Electrons at fillings 1/9, 1/3 and 1/2 of graphene's N = 1 Landau level, between two metal gates

Spin-polarized electrons on the infinite plane are confined to graphene's N = 1 Landau level, with ν particles per flux quantum. Lengths are in magnetic lengths ℓ, and energies in e²/ℓ. Metal planes lie at distance 3 on both sides. The pair potential is v(r) = Σⱼ (−1)ʲ/√(r² + 36j²), summed over all integers j, with transform v̂(k) = 2π tanh(3k)/k. The level's form factor is F = 1 − (1/4)x, with x = k². We bound ε, the least interaction energy per particle less the uniform mean field, in this projected model.

Bounds are rounded outwards: lower ones and their terms down, and upper ones (the trial states' energies) up. Gaps and percentages come from the printed numbers.

The guiding centres Rⱼ have a structure factor s = ⟨|Σⱼ exp(ik·Rⱼ)|²⟩/N ≥ 0, averaged over angles and without the mean density's peak. Write x = k² and [f] = ∫s f exp(−x/2) dx. A particle has on average aₘ = 2ν − 2(−1)ᵐ + [Lₘ] ≥ 0 partners of relative angular momentum m, with Laguerre's Lₘ(x). The statistics make aₘ = 0 for even m. With U = (1 − (1/4)x)² v̂/(4π), ε = ε₀ + [U]/2, where ε₀ = −½∫U exp(−x/2) dx = −0.322568, rounded down. Since s ≥ 0, any W ≤ U has [W] ≤ [U]. A certificate is a W whose moment the constraints bound from below. Interval arithmetic proves each inequality for all x > 0.

Those are the pair constraints. For three-fermion operators O, ⟨O†O + OO†⟩ ≥ 0 gives matrix conditions on the same unknowns. T2 is for a pair with odd m and a hole with angular momentum j about it, up to some m + j. Its diagonal is aₘ/4 + [ψ] ≥ 1, where ψ = 2(i!/(i + l)!) xˡ Lᵢ⁽ˡ⁾(x)² exp(−x/2), i = min(m, j) and l = |m − j|. T1 is for three particles, up to some total angular momentum, and starts with 3a₁ + a₃ ≥ 16 − 16/(3ν).

ν = 1/9.
W = 0.366L₀ + 0.1908L₁ + 0.0983L₂ + 0.0391L₃ + 0.0154L₄ + 0.0057L₅ = 0.7153 − 0.5948x + 0.365x²/2 − 0.1577x³/6 + 0.0439x⁴/24 − 0.0057x⁵/120 ≤ U

x | 0.5 | 1.1 | 2 | 4.9 | 7 | 12.9
U | 0.5260 | 0.2497 | 0.0884 | 0.0114 | 0.1063 | 0.6892
W | 0.4604 | 0.2495 | 0.0732 | 0.0107 | 0.0725 | 0.6754

So [W] = 0.4882 − 1.4306ν + 0.1908a₁ + 0.0391a₃ + 0.0057a₅, and ε ≥ −0.322568 + 0.164622 = −0.157946.

ν = 1/3. Use T2 for m = 1 and j = 2, with ψ = x(2 − x)² exp(−x/2). The optimum with pair constraints alone violates it, with a₁/4 + [ψ] = 0.851.
W = 0.2301L₀ + 0.105125L₁ + 0.0369L₂ + 0.0034L₃ + 0.0177ψ = 0.375525 − 0.189125x + 0.0471x²/2 − 0.0034x³/6 + 0.0177ψ ≤ U

x | 0.5 | 1 | 2.4 | 4 | 5.9 | 12.8
U | 0.5260 | 0.2799 | 0.0516 | 0 | 0.0464 | 0.6764
W | 0.3023 | 0.2201 | 0.0515 | −0.0021 | 0.0462 | 0.6687

So [W] = 0.33465 − 0.75105ν + 0.1007a₁ + 0.0034a₃ + 0.0177(a₁/4 + [ψ] − 1), and ε ≥ −0.32257 + 0.04215 = −0.28042.

ν = 1/2. Use T2 for m = 1 and j = 4, with ψ = (1/12)x³(4 − x)² exp(−x/2). The optimum with pair constraints alone violates it, with a₁/4 + [ψ] = 0.577.
W = 0.326L₀ + 0.191L₁ + 0.077L₂ + 0.06L₃ + 0.02L₄ − 0.002L₆ + 0.044ψ = 0.672 − 0.593x + 0.347x²/2 − 0.1x³/6 − 0.01x⁴/24 + 0.012x⁵/120 − 0.002x⁶/720 + 0.044ψ ≤ U

x | 0.5 | 1 | 2.4 | 5 | 7 | 10 | 18.9
U | 0.5260 | 0.2799 | 0.0516 | 0.0140 | 0.1063 | 0.3558 | 1.596
W | 0.4211 | 0.2555 | 0.0505 | 0.0075 | 0.0011 | −0.6297 | 0.7373

So [W] = 0.032 + 0.044(a₁/4 + [ψ] − 1) + 0.06(3a₁ + a₃ − 16/3), and ε ≥ −0.32257 + 0.01600 = −0.30657.

Upper bounds come from Hartree–Fock states. Uniform occupation gives νε₀, and each density wave adds its direct energy less its exchange. Laughlin's 1/p state has aₘ = 0 for m < p, so its energy is at most the largest that the constraints then allow. Each crystal starts as named and is iterated towards self-consistency, which changes its pattern where marked. One crystal that converged poorly is left out.

State | ν = 1/9 | ν = 1/3 | ν = 1/2
uniform occupation | −0.03584 | −0.1075 | −0.1612
stripes | −0.11556 (period 5.9) | −0.2145 (period 4.2) | −0.2478 (period 4)
triangular Wigner crystal | −0.13948 | −0.2409 | −0.2561
triangular crystal of 2-particle bubbles | −0.13061 (relaxed to a honeycomb) | −0.1960 | −0.2469
Laughlin fluid | −0.09403 (1/9) | −0.1931 (1/3) | –
triangular crystal of 3-particle bubbles | – | – | −0.2289
domains of Laughlin's 1/3 and 2/3 | – | – | −0.1529

Optimized lower bounds follow, first from the pair constraints up to a given m, and last with one group of them left out.

Constraints | ν = 1/9 | ν = 1/3 | ν = 1/2 | Time
s ≥ 0 alone | −0.32257 | −0.3226 | −0.3226 | –
m ≤ 1 | −0.26587 | −0.3106 | −0.3226 | 0.04 s
m ≤ 3 | −0.17856 | −0.2829 | −0.3226 | 0.04 s
m ≤ 5 | −0.15756 | −0.2829 | −0.3226 | 0.05 s
m ≤ 7 | −0.14912 | −0.2829 | −0.3182 | 0.07 s
m ≤ 11 | −0.14391 | −0.2815 | −0.3180 | 0.09 s
m ≤ 15 | −0.14326 | −0.2809 | −0.3179 | 0.1 s
m ≤ 19 | −0.14325 | −0.2808 | −0.3179 | 0.1 s
pairs and T1 to 15 | −0.14325 | −0.2808 | −0.2991 | 0.2 s
pairs and T2 to 4 | −0.14325 | −0.2790 | −0.3162 | 0.1 s
pairs and T2 to 10 | −0.14325 | −0.2718 | −0.2940 | 0.3 s
pairs and T1 to 15 and T2 to 16 | −0.14322 | −0.2701 | −0.2926 | 1.2 s
m ≤ 19 without the statistics' zeros | −0.14325 | −0.2824 | −0.3208 | –
m ≤ 19 without aₘ ≥ 0 | −0.31467 | −0.3167 | −0.3182 | –

With gaps relative to the best trial state's gain over uniform occupation:
At ν = 1/9, −0.14322 ≤ ε ≤ −0.13948 (3.6%); T1 and T2 close 0.80% of the gap that pairs leave.
At ν = 1/3, −0.2701 ≤ ε ≤ −0.2409 (22%); T1 and T2 close 27% of the gap that pairs leave.
At ν = 1/2, −0.2926 ≤ ε ≤ −0.2561 (38%); T1 and T2 close 41% of the gap that pairs leave.

The first amplitudes at the relaxations' optima are uncertified, and 0 means under 0.0005.

m | 1 | 3 | 5 | 7
pseudopotential Vₘ | 0.292 | 0.112 | 0.0584 | 0.0355
ν = 1/9: aₘ with pair constraints | 0 | 0 | 0 | 0
with T1 and T2 | 0 | 0 | 0 | 0
in the best trial state | 0 | 0.0007 | 0.01 | 0.06
ν = 1/3: aₘ with pair constraints | 0 | 0.38 | 4.96 | 0.89
with T1 and T2 | 0 | 1.47 | 2.36 | 1.29
in the best trial state | 0.28 | 1.40 | 2.08 | 1.52
ν = 1/2: aₘ with pair constraints | 0.17 | 4.62 | 1.64 | 0
with T1 and T2 | 0.71 | 3.20 | 2.04 | 1.27
in the best trial state | 1.17 | 2.58 | 1.99 | 1.50